Ground state of 4 particles with the Yukawa repulsion exp(−3r)/r in a 2D harmonic trap

4 identical classical particles move in 2 dimensions, each with the energy U = ρ²/2 at distance ρ from the centre. Each of the 6 pairs adds v = exp(−3r)/r, with r the straight-line distance. Enclose the lowest energy E₀ over all configurations.

Bounds are rounded outwards (lower ones down, upper ones up). Gaps come from the printed bounds.

The tangent in r² at r = 0.96 gives v ≥ 0.17191 − 0.12309r² (rounded outwards). As Σ_pairs r² ≤ 4 Σρ², each particle is left with U − 0.49236ρ² ≥ 0, and E₀ ≥ 1.031. A regular 4-gon at ρ = 0.61 has the distances 0.863, 1.22. Unrounded, they give v = 0.087136, 0.021092, with U = 0.18605, so E₀ ≤ 1.134928.

The best of 600 numerical descents (4 mirror lines), with its particles grouped by ρ, and with distances and energies from the unrounded positions:
particles | ρ | azimuths φ (°) | nearest r | ΣU | Σv within
4 | 0.607 | 0 90 180 270 | 0.858 | 0.7358763 | 0.3989351
The total, verified and rounded up, gives E₀ ≤ 1.134812.

Let K(x, x′) = Σ_m K_m(ρ, ρ′) cos m(φ − φ′). If each K_m is a positive semidefinite form in a few functions of ρ, then Σ_ij K, with i = j included, is a sum of squares. Subtracting it and sharing the one-body terms among the pairs gives E₀ ≥ 6 min [v − 2K(x, x′) + W(x) + W(x′)] with W = [U − K(x, x)]/3. With functions adapted to the trial configuration above, a semidefinite program picks K at sampled positions, and the minimum is then bounded rigorously on small cells, and far out by the growth of U. Its dual, the relaxed optimum, is a pair distribution that no configuration need have. The table gives its (uncertified) particle count and mean ρ. Gaps are relative to 4a|v′(a)| = 1.27, with a = 0.858 the median nearest distance.
functions for m = 0, 1, … | relaxed optimum | lower bound | gap | seconds
2 1 | 4 at 0.59 | 1.0419 | 7.3% | 5.3
3 1 1 | 4 at 0.57 | 1.0893 | 3.6% | 5.8
4 2 2 1 1 | 4 at 0.61 | 1.134761 | 0.0040% | 7.0

A harmonic costs nothing on a thin ring where its own sum vanishes. On the trial's largest row, the unrounded angles give Σ_ij cos m(φ − φ′) = 0, 0, 0, 16 for m = 1 to 4. Most of the best kernel's gap of 5.1×10⁻⁵ is lost in passing from sampled positions to whole cells.

In all, 1.134761 ≤ E₀ ≤ 1.134812, a gap of 0.0040% against the tangent's 8.2%.